Barta's bound for the XXZ model on a polyhedron of 6 triangles and 6 quadrilaterals

For 11 spins 1/2, H = Σ (−SᵢˣSⱼˣ − SᵢʸSⱼʸ − 0.5 SᵢᶻSⱼᶻ) over 21 bonds: the path 1–2–…–11, 1–3, 1–4, 2–4, 2–7, 3–6, 5–7, 5–11, 6–9, 8–10, 8–11, 9–11. Bound the lowest energy E with total Sᶻ = 1/2, and the step from E to the lowest energy with Sᶻ = 3/2.

Bounds are rounded outwards (lower ones down, upper ones up) unless marked “about”, and the stars' minima are rounded down. Errors and the step's range come from the printed bounds.

Every exchange element is −1/2, though the graph has odd loops, so E ≥ min Hψ/ψ for any ψ > 0 on the 462 configurations with 5 spins down. If a counts antiparallel bonds, ψ = 1 has Hψ/ψ = −2.625 − 0.25a. As a is at most 16 and averages 21×2×5×6/(11×10) = 126/11, −6.625 ≤ E ≤ −5.488.

Take ψ = tᵃ with t = 1.05. Exchanging an antiparallel bond's spins adds −½t^(the change in a) to the diagonal energy. The worst configuration at each a:
a | configurations | down spins of the worst | Hψ/ψ
16 | 3 | {2,3,5,8,9} | 1.375 − ½(4t⁻¹ + 8t⁻² + 4t⁻⁴) ≥ −5.804
15 | 18 | {1,2,5,8,9} | 1.125 − ½(t + 2 + 3t⁻¹ + 6t⁻² + 3t⁻⁴) ≥ −5.784
14 | 42 | {2,4,5,8,9} | 0.875 − ½(t² + t + 3 + 3t⁻¹ + 6t⁻²) ≥ −5.851
13 | 78 | {1,4,5,8,9} | 0.625 − ½(2t² + 2t + 4 + 2t⁻¹ + 3t⁻²) ≥ −5.841
12 | 91 | {3,4,6,8,9} | 0.375 − ½(4t² + 2t + 4 + 2t⁻¹) ≥ −5.833
11 | 108 | {1,3,6,8,9} | 0.125 − ½(t⁴ + 4t² + 3t + 2 + t⁻¹) ≥ −5.739
10 | 60 | {1,2,7,8,10} | −0.125 − ½(2t⁴ + 4t² + 4t) ≥ −5.646
9 | 30 | {1,2,3,7,8} | −0.375 − ½(t⁴ + 5t² + 2t + 1) ≥ −5.290
8 | 12 | {2,3,5,6,7} | −0.625 − ½(2t⁶ + t⁴ + 2t + 3) ≥ −5.123
7 | 12 | {1,3,4,5,6} | −0.875 − ½(2t⁴ + 4t² + t) ≥ −4.821
6 | 2 | {1,2,3,4,10} | −1.125 − ½(3t⁶ + 3t) ≥ −4.711
5 | 6 | {1…5} | −1.375 − ½(2t⁴ + t² + 2) ≥ −4.142
So E ≥ −5.851. Raising t worsens the row a = 12, and lowering it a = 14. Numerically, those values of a hold 22% and 14% of the true state's weight.

For comparison, a star of d bonds with Sᶻ = m has its lowest level at −Δ/4 − ½√((d+1)²/4 + (Δ² − 1)m²) if |m| ≤ (d − 1)/2, where Δ = −0.5 is the zz coupling. Its polarized states, at Δd/4, lie higher. H is half the sum of the stars of 3 and 4 bonds around every site, with the minima 0.125 − 4/4 and 0.125 − ½√(2.5² − 0.75×0.5²), so E ≥ ½(−2×0.875 − 9×1.107) = −5.8565.

The eigenvector certifies −5.60332 ≤ E ≤ −5.60331. Barta's and Rayleigh's bounds, each optimized, with parameters counted after symmetry and errors relative to that upper end:
  tᵃ (1 parameter): −5.841 (4.2%) and −5.567 (0.65%)
  a factor per bond and site (6 parameters): −5.674 (1.3%) and −5.60266 (0.012%)
  + pairs at distance 2 (8 parameters): −5.644 (0.73%) and −5.60284 (0.0084%)
  + all pairs (9 parameters): −5.644 (0.73%) and −5.60284 (0.0084%)
Rayleigh's best t is about 1.085, and at its unrounded value Barta's bound is about −6.0.

With 4 spins down, such functions give [−5.415, −5.39774]. So by them alone the step lies between −5.415 + 5.60284 = 0.18784 and −5.39774 + 5.644 = 0.24626. That sector's eigenvector certifies [−5.39791, −5.39790], and the two eigenvectors narrow the difference to [0.2054, 0.20542].